The Ising ferromagnet in a field on the honeycomb lattice, from its Lee–Yang zeros

The infinite honeycomb lattice has sites A and B in each cell (r₁,r₂). The bonds are A–B, A–B(−1,0), A–B(0,−1) and their translates, where a bare letter means cell 0. Relative to all spins up, each bond of unlike spins has weight u = e^(−2βJ) = 1/2, and each down spin z = e^(−2βh) = 1/2. Bound p = lim (ln Z)/N per site.

Bounds, including that on the zeros' angle, are rounded outwards (lower ones down, upper ones up). Gaps come from the printed numbers.

By Lee and Yang all zeros lie at z = e^(iθ), so p is the mean of g(x) = ½ ln(1/4 + (1/2)x) over x = 2 − 2cos θ in [0, 4], and g's derivatives alternate in sign. The cluster expansion p = Σ bₖzᵏ gives cₖ = ⟨cos kθ⟩ = −k bₖ, and then ⟨x⟩ = 2 − 2c₁, ⟨x²⟩ = 6 − 8c₁ + 2c₂, and so on.

A cell has two sites of coordination 3, three bonds, no triangles and no four-rings. Expanding the density of down spins on Weitz's tree of self-avoiding walks gives:
b₁ = u³, so c₁ = −1/8
b₂ = (3/2)u⁴ − 2u⁶, so c₂ = −1/8
b₃ = 3u⁵ − 9u⁷ + (19/3)u⁹, so c₃ = −55/512
b₄ = 7u⁶ − (135/4)u⁸ + 51u¹⁰ − (49/2)u¹², so c₄ = −175/2048
b₅ = 18u⁷ − 121u⁹ + 288u¹¹ − 291u¹³ + (531/5)u¹⁵, so c₅ ≈ −0.06320
b₆ = (1/2)u⁶ + (93/2)u⁸ − (843/2)u¹⁰ + (2801/2)u¹² − (4425/2)u¹⁴ + (3363/2)u¹⁶ − (2971/6)u¹⁸, so c₆ ≈ −0.05088
The next cₖ are about −0.0317, −0.0120, 0.00465, 0.0134, 0.0229, 0.0284, 0.0283, 0.0244.

For k = 0, 1, …, the moments mₖ = ⟨xᵏ⟩ begin 1, 9/4, 27/4, 5751/256, 80433/1024, 4629879/16384. The means of (4 − x)xᵏ begin 7/4, 9/4, 1161/256, 11583/1024, 517833/16384. These means, and the rules and series below, use the unrounded cₖ.

A Gauss, Radau or Lobatto rule replaces the spectrum by a few weighted nodes with the same moments up to order K, fixing none, one or both ends of x's range as nodes. The others are the roots of a polynomial that is orthogonal under the weight which vanishes at those ends. The rule integrates a Hermite interpolant of g, whose remainder has one sign, so rules with a node at 0 give lower bounds and the others upper bounds.
K = 1: Lobatto gives (7/16) g(0) + (9/16) g(4) ≈ −0.3033 + 0.2281, so p ≥ −0.076.
   Gauss gives g(9/4), so p ≤ 0.160.
K = 2: Radau gives (1/4) g(0) + (3/4) g(3) ≈ −0.1733 + 0.2099, so p ≥ 0.036.
   Radau gives (49/76) g(9/7) + (27/76) g(4) ≈ −0.0365 + 0.1440, so p ≤ 0.108.
K = 3: Lobatto gives (109/688) g(0) + 0.5625 g(129/64) + (567/2032) g(4) ≈ −0.1098 + 0.0645 + 0.1131, so p ≥ 0.067.
   Gauss, from the roots of 64x² − 276x + 189, gives 0.4640 g((69 − 3√193)/32) + 0.5360 g((69 + 3√193)/32) ≈ −0.0905 + 0.1830, so p ≤ 0.093.
K = 4: Radau, from the roots of 448x² − 2256x + 2295, gives (9/85) g(0) + 0.447630 g(1.41475) + 0.44649 g(3.6210) ≈ −0.07339 − 0.00975 + 0.16139, so p ≥ 0.0782.
   Radau, from the roots of 6976x² − 23280x + 11853, gives 0.35475 g(0.62692) + 0.429062 g(2.71023) + 0.2162 g(4) ≈ −0.10175 + 0.10152 + 0.08766, so p ≤ 0.0875.
K = 5: Lobatto, from the roots of 28096x² − 114000x + 88533, gives 0.07300 g(0) + 0.36884 g(1.0465) + 0.37273 g(3.0110) + 0.185428 g(4) ≈ −0.05060 − 0.04742 + 0.10488 + 0.07518, so p ≥ 0.0820.
   Gauss, from the roots of 1152x³ − 7328x² + 12486x − 4509, gives 0.28184 g(0.49241) + 0.35669 g(2.1209) + 0.36147 g(3.7478) ≈ −0.09875 + 0.04822 + 0.13614, so p ≤ 0.0857.
K = 6: Radau, from the roots of 171008x³ − 1209408x² + 2465856x − 1292301, gives 0.05104 g(0) + 0.3103 g(0.8071) + 0.320087 g(2.46168) + 0.31855 g(3.8034) ≈ −0.03538 − 0.06599 + 0.06283 + 0.12205, so p ≥ 0.0835.
   Radau, from the roots of 1960960x³ − 10580288x² + 14934720x − 4457889, gives 0.23083 g(0.40698) + 0.30443 g(1.6971) + 0.30985 g(3.2914) + 0.15489 g(4) ≈ −0.09127 + 0.01431 + 0.09909 + 0.06280, so p ≤ 0.0850.

Gaps are relative to the last row's midpoint, p ≈ 0.0845, and some odd K are skipped.
K | p ≥ | p ≤ | gap/p
6 | 0.0835 | 0.0850 | 1.8%
7 | 0.08409 | 0.08468 | 0.70%
8 | 0.08433 | 0.08458 | 0.30%
10 | 0.084470 | 0.084513 | 0.051%
12 | 0.0844951 | 0.0845026 | 0.0089%
14 | 0.0844995 | 0.0845009 | 0.0017%
These rules and 14 exact moments took 0.4 s. Up to K = 1 the lower rules don't beat the trivial p ≥ 0. The cluster expansion begins 1/16 + 1/64 + 55/12288 + 175/131072 ≈ 0.08394. Over a range of z, K = 8 gives:
z | p ≥ | p ≤
1/10 | 0.013163 | 0.013164
1/4 | 0.035813 | 0.035815
1/2 | 0.08433 | 0.08458
3/4 | 0.1505 | 0.1568
9/10 | 0.191 | 0.218

The magnetization is M = ⟨(3/4)/(1/4 + (1/2)x)⟩. That function's derivatives have the opposite signs, so the K = 14 rules swap sides and give 0.768916 ≤ M ≤ 0.768954. The lowest node of the upper rule for p, x = 0.202, proves that zeros come within 0.454 radians of z = 1.